Three Coulomb attractions of strengths 1, 1 and 1 between masses 1, 1 and 6

In the 3D continuum (ħ = 1), three particles with masses 1, 1 and 6 have
H = p₁²/2 + p₂²/2 + p₃²/12 − 1/r₁₂ − 1/r₁₃ − 1/r₂₃.
E is the bottom of the spectrum at zero total momentum, with no exchange symmetry imposed.

Final and intermediate bounds are rounded outwards (lower ones down, upper ones up), with their coefficients rounded in the safe direction and the minima after the result to the nearest. Gaps come from the printed bounds.

1. Pairs. If the momentum k is conjugate to a separation r, then ak² − g/r is a hydrogen atom, so at least −g²/(4a). A sum of such terms is at least the sum of their minima. If each particle splits its kinetic energy equally among its pairs, they get a = 1/2, 7/24, 7/24, and E ≥ −(1/(1/2) + 2/(7/24))/4 = −31/14 ≥ −2.215.

2. Pairs at zero total momentum. Each of these momenta is conjugate to its pair's separation, and is squared using p₁ + p₂ + p₃ = 0:
k₁₂ = p₁/2 − p₂/2, k₁₂² = p₁²/2 + p₂²/2 − p₃²/4
k₁₃ = 3p₁/4 − p₃/4, k₁₃² = 3p₁²/4 − 3p₂²/16 + p₃²/4
k₂₃ = 3p₂/4 − p₃/4, k₂₃² = −3p₁²/16 + 3p₂²/4 + p₃²/4
The kinetic energy is at least 0.52k₁₂² + 32k₁₃²/75 + 32k₂₃²/75, term by term:
p₁²: (1/2)·0.52 + (3/4)(32/75) − (3/16)(32/75) = 1/2
p₂²: (1/2)·0.52 − (3/16)(32/75) + (3/4)(32/75) = 1/2
p₃²: −(1/4)·0.52 + (1/4)(32/75) + (1/4)(32/75) = 1/12
So E ≥ −(1/0.52 + 2/(32/75))/4 = −1375/832 ≥ −1.653.

3. Local energy. The positive ψ = exp(−r₁₂/2 − 6r₁₃/7 − 6r₂₃/7) cancels every 1/r, and by Barta's inequality E is at least the least value of
Hψ/ψ = −1/4 − 3/7 − 3/7 − (3/7)·cos θ₁ − (3/7)·cos θ₂ − (6/49)·cos θ₃,
where θᵢ is the triangle's angle at i. With unit vectors eᵢ along the opposite sides, taken round the triangle, Σ wᵢ cos θᵢ = w₁w₂w₃(Σ 1/wᵢ² − |Σ eᵢ/wᵢ|²)/2. Here that vector's length is at least 49/6 − 7/3 − 7/3 ≥ 0, so the cosine terms are largest on a line with particle 3 in the middle, where they give 3/7 + 3/7 − 6/49 = 36/49. So E ≥ −1.842.

4. A trial state. Any state's mean energy bounds E from above. Put r₁₂ = x + y, r₁₃ = x + z, r₂₃ = y + z, with volume r₁₂r₁₃r₂₃ dx dy dz. For the weight exp(−αx − βy − γz), let Π = αβγ. In units of 1/Π³, the overlap (the integral of 1) is 2(α + β + γ)(αβ + αγ + βγ) − 4Π, and the integral of 1/r₁₂ is 2α²β² + (α + β + γ)Π. By parts, ψ = e^(−F) has ⟨p²⟩ = ⟨∇²F⟩/2. Take ψ = exp(−r₁₂ − 5r₁₃/2 − 5r₂₃/2).
ψ² has (α, β, γ) = (7, 7, 10), Π = 490 and overlap 2·24·189 − 4·490 = 7112. 1/r₁₂ gives 2·49² + 11760 = 16562, 1/r₁₃ gives 2·70² + 11760 = 21560 and 1/r₂₃ gives 2·70² + 11760 = 21560.
Then p₁² gives 16562 + (5/2)·21560 = 70462, p₂² gives 16562 + (5/2)·21560 = 70462 and p₃² gives (5/2)·21560 + (5/2)·21560 = 107800. The kinetic energy is (1/2)·70462 + (1/2)·70462 + (1/12)·107800 = 238336/3 and the net attraction is 16562 + 21560 + 21560 = 59682.
Multiplying the exponents by λ gives ⟨H⟩ ≤ 11.171λ² − 8.3917λ. At λ ≈ 0.3756, E ≤ −8.3917²/(4·11.171) ≤ −1.575.

Result: −1.653 ≤ E ≤ −1.575. Relative to the trial state's total binding, 1.575, the gaps are 40.6% (equal shares), 5.0% (tuned shares) and 17.0% (local energy). A large basis gives −1.580 (uncertified), 0.073 above the lower bound and 0.005 below the upper.

In the trial state at λ = 0.3756, ⟨p₁²⟩ ≈ 1.3977, ⟨p₂²⟩ ≈ 1.3977 and ⟨p₃²⟩ ≈ 2.1383. The pair terms of step 2 then average:
12: 0.52·0.86313 − 0.87467 ≈ −0.426, against the minimum −0.481
13: (32/75)·1.3208 − 1.1386 ≈ −0.575, against the minimum −0.586
23: (32/75)·1.3208 − 1.1386 ≈ −0.575, against the minimum −0.586

Second case. Three particles with masses 1, 1 and 6 have
H = p₁²/2 + p₂²/2 + p₃²/12 − 1/r₁₂ − 4/r₁₃ − 4/r₂₃.

1. Pairs. If each particle splits its kinetic energy equally among its pairs, they get a = 1/2, 7/24, 7/24, and E ≥ −(1/(1/2) + 2·16/(7/24))/4 = −391/14 ≥ −27.93.

2. Pairs at zero total momentum.
k₁₂ = p₁/2 − p₂/2, k₁₂² = p₁²/2 + p₂²/2 − p₃²/4
k₁₃ = 7p₁/8 − p₃/8, k₁₃² = 7p₁²/8 − 7p₂²/64 + p₃²/8
k₂₃ = 7p₂/8 − p₃/8, k₂₃² = −7p₁²/64 + 7p₂²/8 + p₃²/8
The kinetic energy is at least 0.194k₁₂² + 0.526k₁₃² + 0.526k₂₃², term by term:
p₁²: (1/2)·0.194 + (7/8)·0.526 − (7/64)·0.526 ≤ 1/2
p₂²: (1/2)·0.194 − (7/64)·0.526 + (7/8)·0.526 ≤ 1/2
p₃²: −(1/4)·0.194 + (1/8)·0.526 + (1/8)·0.526 ≤ 1/12
So E ≥ −(1/0.194 + 2·16/0.526)/4 ≥ −16.50.

3. Local energy. The positive ψ = exp(−r₁₂/2 − 24r₁₃/7 − 24r₂₃/7) cancels every 1/r, and by Barta's inequality E is at least the least value of
Hψ/ψ = −1/4 − 48/7 − 48/7 − (12/7)·cos θ₁ − (12/7)·cos θ₂ − (96/49)·cos θ₃,
where θᵢ is the triangle's angle at i. Dropping the square leaves ((96/49)·(12/7)/(12/7) + (96/49)·(12/7)/(12/7) + (12/7)·(12/7)/(96/49))/2 = 531/196. So E ≥ −16.68.

4. A trial state. Take ψ = exp(−r₁₂/2 − 5r₁₃/2 − 5r₂₃/2).
ψ² has (α, β, γ) = (6, 6, 10), Π = 360 and overlap 2·22·156 − 4·360 = 5424. 1/r₁₂ gives 2·36² + 7920 = 10512, 1/r₁₃ gives 2·60² + 7920 = 15120 and 1/r₂₃ gives 2·60² + 7920 = 15120.
Then p₁² gives (1/2)·10512 + (5/2)·15120 = 43056, p₂² gives (1/2)·10512 + (5/2)·15120 = 43056 and p₃² gives (5/2)·15120 + (5/2)·15120 = 75600. The kinetic energy is (1/2)·43056 + (1/2)·43056 + (1/12)·75600 = 49356 and the net attraction is 10512 + 4·15120 + 4·15120 = 131472.
Multiplying the exponents by λ gives ⟨H⟩ ≤ 9.0996λ² − 24.238λ. At λ ≈ 1.332, E ≤ −24.238²/(4·9.0996) ≤ −16.14.

Result: −16.50 ≤ E ≤ −16.14. Relative to the trial state's total binding, 16.14, the gaps are 73.0% (equal shares), 2.2% (tuned shares) and 3.3% (local energy). A large basis gives −16.15 (uncertified).

In the trial state at λ = 1.332, ⟨p₁²⟩ ≈ 14.084, ⟨p₂²⟩ ≈ 14.084 and ⟨p₃²⟩ ≈ 24.729. The pair terms of step 2 then average:
12: 0.194·7.9018 − 2.5815 ≈ −1.05, against the minimum −1.29
13: 0.526·13.874 − 4·3.7131 ≈ −7.55, against the minimum −7.60
23: 0.526·13.874 − 4·3.7131 ≈ −7.55, against the minimum −7.60